Completing the square for an inverse-square-plus-linear potential in three dimensions

(a) A particle in three dimensions has H = −∇² + V with V = 2r + 10/r² (ħ²/2m = 1). E₀ is its lowest energy with angular momentum ℓ = 1. Bound E₀ from below by factorizing H, and from above by a trial state.
(b) As in (a), with V = 2r + 14/r² and ℓ = 2.
(c) As in (a), with V = 2r + 18/r² and ℓ = 3.

Bounds are rounded outwards (lower ones down, upper ones up). Gaps, and the percentages by which bounds miss, come from the rounded numbers as printed.

(a) Writing ψ = rYf(r), with Y a spherical harmonic, makes f a radial function in 5 dimensions, with ∇²f = f″ + 4f′/r and weight r⁴.

For real W(r), integrating ‖f′ + Wf‖² by parts gives H = A†A + U, with A = d/dr + W and U = V + div W − W², where div W = W′ + 4W/r (it is enough to treat f that vanish near r = 0). As A†A ≥ 0, E₀ ≥ inf U, and a number lies under U if the difference can be written with no negative term.

With W = a, U = 2r − a² + 4a/r + 10/r², and inf U is largest near a = 0.830. For W = 1,
  div W = 4/r and W² = 1
  U = 2r − 1 + 4/r + 10/r²
  r²(U − 43/6) = 2r³ − 49r²/6 + 4r + 10 = (r − 5/2)²(2r + 5/6) + (r − 13/6)² + 7/72 ≥ 0
so E₀ ≥ 43/6 > 7.16.

With W = b + a/r, U = 2r − b² + (4b − 2ab)/r + (−a² + 3a + 10)/r², and inf U is largest near a = −2.00 and b = 1.59. For W = 3/2 − 2/r,
  div W = 6/r − 6/r² and W² = 9/4 − 6/r + 4/r²
  U = 2r − 9/4 + 12/r
  r(U − 15/2) = 2r² − 39r/4 + 12 = 2(r − 39/16)² + 15/128 ≥ 0
so E₀ ≥ 15/2 = 7.5.

Upper bound. The mean energy of any trial state is at least E₀. The state f = r² e^(−a²r²/2) has ⟨rⁿ⁺²⟩/⟨rⁿ⟩ = (n + 9)/(2a²) and ⟨r⟩ = 128/(35√π·a), and kinetic energy 23a²/14. So ⟨H⟩ = 23a²/14 + 256/(35√π·a) + 20a²/7, which has a minimum near a = 0.771, and a = 19/25 gives E₀ ≤ 8303/8750 + 1280/(133√π) + 1444/875 < 8.03.

So 7.50 ≤ E₀ ≤ 8.03, a gap of 34% of the height above the bottom of the well (1.55). Numerically (uncertified) E₀ ≈ 8.018. On the same scale the lower bounds 7.16 and 7.50 miss it by 55% and 33%, and the upper by 0.77%. In the numerical state, and for the last W, ⟨A†A⟩ makes up 20% of E₀ − 15/2 and ⟨U − 15/2⟩ the other 80%.

(b) Writing ψ = r²Yf(r), with Y a spherical harmonic, makes f a radial function in 7 dimensions, with ∇²f = f″ + 6f′/r and weight r⁶.

For real W(r), integrating ‖f′ + Wf‖² by parts gives H = A†A + U, with A = d/dr + W and U = V + div W − W², where div W = W′ + 6W/r (it is enough to treat f that vanish near r = 0).

With W = a, U = 2r − a² + 6a/r + 14/r², and inf U is largest near a = 1.06. For W = 1,
  div W = 6/r and W² = 1
  U = 2r − 1 + 6/r + 14/r²
  r²(U − 17/2) = 2r³ − 19r²/2 + 6r + 14 = 2r(r − 11/4)² + (3/2)(r − 73/24)² + 47/384 ≥ 0
so E₀ ≥ 17/2 = 8.5.

With W = b + a/r, U = 2r − b² + (6b − 2ab)/r + (−a² + 5a + 14)/r², and inf U is largest near a = −2.00 and b = 1.71. For W = 3/2 − 3/(2r),
  div W = 9/r − 15/(2r²) and W² = 9/4 − 9/(2r) + 9/(4r²)
  U = 2r − 9/4 + 27/(2r) + 17/(4r²)
  r²(U − 26/3) = 2r³ − 131r²/12 + 27r/2 + 17/4 = 2r(r − 17/6)² + (5/12)(r − 46/15)² + 179/540 ≥ 0
so E₀ ≥ 26/3 > 8.666.

Upper bound. The state f = r² e^(−a²r²/2) has ⟨rⁿ⁺²⟩/⟨rⁿ⟩ = (n + 11)/(2a²) and ⟨r⟩ = 256/(63√π·a), and kinetic energy 43a²/18. So ⟨H⟩ = 43a²/18 + 512/(63√π·a) + 28a²/9, which has a minimum near a = 0.747, and a = 3/4 gives E₀ ≤ 43/32 + 2048/(189√π) + 7/4 < 9.208.

So 8.666 ≤ E₀ ≤ 9.208, a gap of 28% of the height above the bottom of the well (1.97). Numerically (uncertified) E₀ ≈ 9.1981. On the same scale the lower bounds 8.500 and 8.666 miss it by 35% and 27%, and the upper by 0.50%. In the numerical state, and for the last W, ⟨A†A⟩ makes up 22% of E₀ − 26/3 and ⟨U − 26/3⟩ the other 78%.

(c) Writing ψ = r³Yf(r), with Y a spherical harmonic, makes f a radial function in 9 dimensions, with ∇²f = f″ + 8f′/r and weight r⁸.

For real W(r), integrating ‖f′ + Wf‖² by parts gives H = A†A + U, with A = d/dr + W and U = V + div W − W², where div W = W′ + 8W/r (it is enough to treat f that vanish near r = 0).

With W = a, U = 2r − a² + 8a/r + 18/r², and inf U is largest near a = 1.24. For W = 1,
  div W = 8/r and W² = 1
  U = 2r − 1 + 8/r + 18/r²
  r²(U − 48/5) = 2r³ − 53r²/5 + 8r + 18 = 2r(r − 3)² + (7/5)(r − 25/7)² + 1/7 ≥ 0
so E₀ ≥ 48/5 = 9.6.

Upper bound. The state f = r² e^(−a²r²/2) has ⟨rⁿ⁺²⟩/⟨rⁿ⟩ = (n + 13)/(2a²) and ⟨r⟩ = 1024/(231√π·a), and kinetic energy 71a²/22. So ⟨H⟩ = 71a²/22 + 2048/(231√π·a) + 36a²/11, which has a minimum near a = 0.727, and a = 11/15 gives E₀ ≤ 781/450 + 10240/(847√π) + 44/25 < 10.317.

So 9.600 ≤ E₀ ≤ 10.317, a gap of 29% of the height above the bottom of the well (2.44). Numerically (uncertified) E₀ ≈ 10.3070. On the same scale the lower bound misses it by 29%, and the upper by 0.41%. In the numerical state, ⟨A†A⟩ makes up 32% of E₀ − 48/5 and ⟨U − 48/5⟩ the other 68%.